How densely can bosons fill a Landau level with some angular momenta forbidden?

Two species of bosons, in equal numbers, occupy one Landau level of the infinite plane, with magnetic length 1, and m is a pair's relative angular momentum. We bound the greatest filling ν, in particles per flux quantum, at which (a) no like pair has m = 0 or 2, and no unlike pair m = 1; (b) no like pair has m = 0 or 4, and no unlike pair m = 0 or 3; (c) no like pair has m = 0, 2 or 4, and no unlike pair m = 0, 1 or 3.

Ceilings on ν are rounded up, and ratios come from the printed numbers.

A particle has on average aₘ ≥ 0 partners of relative angular momentum m in its own species, and bₘ ≥ 0 in the other. The guiding centres Rⱼ have three nonnegative structure factors s = ⟨|Σⱼσⱼ exp(ik·Rⱼ)|²⟩/N, averaged over angles. In s₊, σ = 1 and the mean density's peak is removed; in s₋, σ = ±1 by species; and in sₓ, σ flips the species. With [f] = ∫s f exp(−x/2) dx, x = k² and Laguerre's Lₘ(x),

aₘ = ν − 2(−1)ᵐ + ([Lₘ]₊ + [Lₘ]₋)/2, bₘ = ν + ([Lₘ]₊ − [Lₘ]₋)/2, [Lₘ]ₓ = (−1)ᵐ(2 + bₘ).

The last relation holds because swapping a pair's labels is, by the statistics, swapping its positions. Likewise aₘ = 0 for odd m. A nonnegative function has a nonnegative moment, and adding amplitudes until only ν is left caps ν. Interval arithmetic proves each inequality for all x ≥ 0.

(a) a₀ = a₂ = b₁ = 0. Halperin's state, with powers 4 (like) and 2 (unlike), reaches ν = 1/3.
W₊ = 0.56L₀ + 0.255L₁ + 0.155L₂ + 0.04L₃ − 0.005L₅ = 1.005 − 0.66x + 0.225x²/2 + 0.01x³/6 − 0.025x⁴/24 + 0.005x⁵/120 ≥ 0
W₋ = W₊ ≥ 0

x | 0.5 | 1 | 2.3 | 3.2 | 7 | 9.8 | 14 | 14.4
W₊ | 0.703 | 0.458 | 0.076 | 0.004 | 0.668 | 1.068 | 0.781 | 0.815

So 0 ≤ [W₊]₊ + [W₋]₋ = 1.7 − 2.01ν, and ν ≤ 0.8458.

(b) a₀ = a₄ = b₀ = b₃ = 0. Halperin's state, with powers 6 (like) and 4 (unlike), reaches ν = 1/5.
W₊ = 0.934L₀ + 0.0935L₁ − 0.0175L₂ − 0.0105L₃ + 0.0005L₄ = 1 − 0.029x − 0.046x²/2 + 0.0085x³/6 + 0.0005x⁴/24 ≥ 0
W₋ = 0.051L₀ + 0.0275L₁ + 0.0175L₂ + 0.0075L₃ + 0.0055L₄ = 0.109 − 0.107x + 0.073x²/2 − 0.0295x³/6 + 0.0055x⁴/24 ≥ 0
Y = 0.13L₀ + 0.066L₁ + 0.035L₂ + 0.014L₃ + 0.005L₄ = 0.25 − 0.198x + 0.107x²/2 − 0.034x³/6 + 0.005x⁴/24 ≥ 0

x | 0.5 | 1 | 2 | 2.8 | 3.3 | 7.8 | 9.9 | 10.6
W₊ | 0.980 | 0.949 | 0.862 | 0.771 | 0.707 | 0.124 | 0.033 | 0.059
W₋ | 0.064 | 0.034 | 0.005 | 0.002 | 0.004 | 0.010 | 0.058 | 0.113
Y | 0.164 | 0.100 | 0.026 | 0.003 | 0.0003 | 0.043 | 0.036 | 0.044

So 0 ≤ [W₊]₊ + [W₋]₋ + [Y]ₓ = 1.926 − 2ν, and ν ≤ 0.9630.

(c) a₀ = a₂ = a₄ = b₀ = b₁ = b₃ = 0. Halperin's state, with powers 6 (like) and 4 (unlike), reaches ν = 1/5.
W₊ = 0.548L₀ + 0.265L₁ + 0.123L₂ + 0.0465L₃ + 0.0175L₄ = 1 − 0.7205x + 0.3675x²/2 − 0.1165x³/6 + 0.0175x⁴/24 ≥ 0
W₋ = 0.225L₀ + 0.084L₁ + 0.124L₂ + 0.0665L₃ + 0.0205L₄ = 0.52 − 0.6135x + 0.4465x²/2 − 0.1485x³/6 + 0.0205x⁴/24 ≥ 0
Y = 0.002L₀ − 0.001L₁ + 0.001L₂ + 0.001L₄ = 0.003 − 0.005x + 0.007x²/2 − 0.004x³/6 + 0.001x⁴/24 ≥ 0

x | 0.5 | 0.9 | 2 | 3.9 | 7.1 | 9.4 | 12.9
W₊ | 0.683 | 0.487 | 0.150 | 0.002 | 0.051 | 0.029 | 0.794
W₋ | 0.266 | 0.131 | 0.002 | 0.252 | 0.730 | 0.591 | 0.280
Y | 0.001 | 0.001 | 0.002 | 0.007 | 0.011 | 0.037 | 0.244

So 0 ≤ [W₊]₊ + [W₋]₋ + [Y]ₓ + 0.002b₄ = 1.202 − 2ν, and ν ≤ 0.6010.

Optimized ceilings on ν follow, first from the pair constraints up to a given m, and last with one group of them left out.

Constraints | (a) | (b) | (c) | Time
m ≤ 2 | 1.0001 | – | – | 0.04 s
m ≤ 3 | 1.0001 | – | – | 0.04 s
m ≤ 4 | – | 0.9561 | 0.5890 | 0.07 s
m ≤ 5 | 0.8250 | 0.9554 | 0.5890 | 0.08 s
m ≤ 7 | 0.8032 | 0.9388 | 0.5539 | 0.1 s
m ≤ 11 | 0.7972 | 0.9338 | 0.5440 | 0.2 s
m ≤ 15 | 0.7969 | 0.9337 | 0.5408 | 0.4 s
m ≤ 19 | 0.7968 | 0.9328 | 0.5407 | 0.5 s
m ≤ 19 without the statistics' zeros | 1.4997 | 1.0001 | 1.0001 | –
m ≤ 19 without aₘ ≥ 0 | 0.8197 | 0.9340 | 0.5437 | –
m ≤ 19 without bₘ ≥ 0 | 0.7969 | 0.9423 | 0.5516 | –
m ≤ 19 without sₓ ≥ 0 | 0.7968 | 0.9530 | 0.5407 | –

So the greatest filling lies (a) between 1/3 and 0.7968, a ratio of 2.39; (b) between 1/5 and 0.9328, a ratio of 4.66; (c) between 1/5 and 0.5407, a ratio of 2.70. With pair constraints alone, the relaxations' optima begin with these uncertified amplitudes, where 0 means under 0.0005:

m | 0 | 1 | 2 | 3 | 4 | 5 | 6 | 7 | 8 | 9
(a) aₘ | 0 | 0 | 0 | 0 | 5.89 | 0 | 0 | 0 | 0 | 0
(a) bₘ | 1.12 | 0 | 1.33 | 0.002 | 1.76 | 1.83 | 0.01 | 0.0007 | 1.16 | 0.002
(b) aₘ | 0 | 0 | 2.30 | 0 | 0 | 0 | 6.49 | 0 | 0 | 0
(b) bₘ | 0 | 2.83 | 0.56 | 0 | 2.40 | 0 | 0.59 | 0 | 0 | 1.05
(c) aₘ | 0 | 0 | 0 | 0 | 0 | 0 | 5.40 | 0 | 0.38 | 0
(c) bₘ | 0 | 0 | 3.24 | 0 | 0 | 0 | 1.05 | 0 | 0 | 0